Rydberg blockade on a 29-site patch of the maple-leaf lattice, at detuning Δ = 1

29 atoms sit on a triangular grid of spacing 1 (dots are empty):
 1   2   .   .   .
   3   4   5   .
 6   .   7   .   .
   8   9  10   .
11  12  13   .   .
   .  14  15   .
16  17  18  19  20
  21  22   .   .
 .  23  24  25   .
   .  26  27   .
28  29   .   .   .
A radius of 1.9 blockades 91 pairs. No such pair may be doubly excited. In units of half the Rabi frequency, H = −Σ σˣᵢ − Δk on the allowed configurations, where k counts excited atoms and Δ = 1. Bound the lowest energy E₀.

Bounds, including those on Hψ/ψ, ⟨k⟩ and the cliques' levels, are rounded outwards (lower ones down, upper ones up). Widths come from the printed bounds.

Keeping the blockade only inside the cliques {1,3,4,6}, {2,5}, {7,9,10,13}, {8,11,12}, {14,15,18,19}, {16,17,21,22}, {20}, {23}, {24,25,26,27}, {28,29} enlarges the space, which can only lower the energy. Each clique is then a superatom whose drive grows as √size, with lowest level −(1 + √(1 + 4×4))/2 > −2.562, −(1 + √(1 + 4×3))/2 > −2.303, −(1 + √(1 + 4×2))/2 = −2 and −(1 + √(1 + 4×1))/2 > −1.619, so E₀ ≥ −5×2.562 − 2.303 − 2×2 − 2×1.619 = −22.351.

Off-diagonal elements are ≤ 0, so E₀ ≥ min Hψ/ψ for any ψ > 0 (Barta). The N(k) configurations with k excitations leave at most F(k) atoms free to be excited. Take ψ = 0.78ᵏ. Then Hψ/ψ (last column) is lowest for an excited set that leaves the most free:
k | N | such a set | its free atoms | F | −k/0.78 − k − 0.78F ≥
0 | 1 | {} | {1…29} | 29 | −22.62
1 | 29 | {20} | {1…14,16,17,18,21…29} | 26 | −22.57
2 | 315 | {20,28} | {1…14,16,17,18,21…25,27} | 23 | −22.51
3 | 1642 | {20,25,28} | {1…14,16,17,18,21,23} | 19 | −21.67
4 | 4423 | {20,23,25,28} | {1…14,16,18} | 16 | −21.61
5 | 6244 | {16,20,23,25,28} | {1…10,12,13,18} | 13 | −21.56
6 | 4504 | {16,18,20,23,25,28} | {1…10,12} | 11 | −22.28
7 | 1572 | {12,16,18,20,23,25,28} | {1…7} | 7 | −21.44
8 | 251 | {1,5,16,18,20,23,25,28} | {8,9,12} | 3 | −20.6
9 | 23 | {2,6,7,12,16,18,20,23,25} | {28} | 1 | −21.32
10 | 1 | {2,6,7,12,16,18,20,23,25,28} | {} | 0 | −22.83
So this ψ gives E₀ ≥ −22.83. From above, ψ = 0.75ᵏ weights the rows by N×0.5625ᵏ ≈ 1, 16.3, 99.7, 292, 443, 352, 143, 28.0, 2.52, 0.130, 0.00317. The unrounded weights give ⟨k⟩ ≥ 4.135, so E₀ ≤ −(1 + 2/0.75)⟨k⟩ ≤ −15.16.

Now let ψ be any function of k. Barta gives E₀ ≥ −21.63 if every ratio r(k) = ψ(k+1)/ψ(k) has F(k)r(k) ≤ 21.63 − k − k/r(k−1). Rounding each down:
  r(0) = 21.63/29 → 0.745
  r(1) = (21.63 − 1 − 1/0.745)/26 → 0.741
  r(2) = (21.63 − 2 − 2/0.741)/23 → 0.736
  r(3) = (21.63 − 3 − 3/0.736)/19 → 0.765
  r(4) = (21.63 − 4 − 4/0.765)/16 → 0.775
  r(5) = (21.63 − 5 − 5/0.775)/13 → 0.782
  r(6) = (21.63 − 6 − 6/0.782)/11 → 0.723
  r(7) = (21.63 − 7 − 7/0.723)/7 → 0.706
  r(8) = (21.63 − 8 − 8/0.706)/3 → 0.766
  r(9) = (21.63 − 9 − 9/0.766)/1 → 0.88
and finally 21.63 − 10 − 10/0.88 ≈ 0.27 ≥ 0. This is a tridiagonal eigenproblem with squared off-diagonals (k+1)F(k) = 29, 52, 69, 76, 80, 78, 77, 56, 27, 10. Rayleigh's upper bound replaces F(k) by its mean (k+1)N(k+1)/N(k), giving 29, 2²×315/29 ≈ 43.4, 3²×1642/315 ≈ 46.9, 4²×4423/1642 ≈ 43.1, 5²×6244/4423 ≈ 35.3, 6²×4504/6244 ≈ 26.0, 7²×1572/4504 ≈ 17.1, 8²×251/1572 ≈ 10.2, 9²×23/251 ≈ 7.42, 10²×1/23 ≈ 4.35.

Barta's and Rayleigh's bounds, each optimized separately, with parameters counted after symmetry and widths relative to the 6.6305 that driving provably gains below −10:
  ψ(k), from the two tridiagonal eigenvalues (10 parameters): [−21.6234, −15.2821], 95.6%
  a factor per excited atom (29 parameters, 0.5 s): [−20.3527, −16.5238], 58%
  × a function of k (38 parameters, 0.5 s): [−19.2515, −16.5393], 41%
  × a factor per free atom (65 parameters, 8 s): [−17.1842, −16.6121], 8.6%
  eigenvector (all 19,005 configurations): [−16.6306, −16.6305]

Elsewhere ψ(k) gives [−6.23, −5.47] at Δ = −4, [−16.30, −11.84] at Δ = 0, [−28.00, −21.98] at Δ = 2 and [−200.51, −200.21] at Δ = 20. For large Δ the ends approach −10Δ − 10/Δ and −10Δ − 4.35/Δ.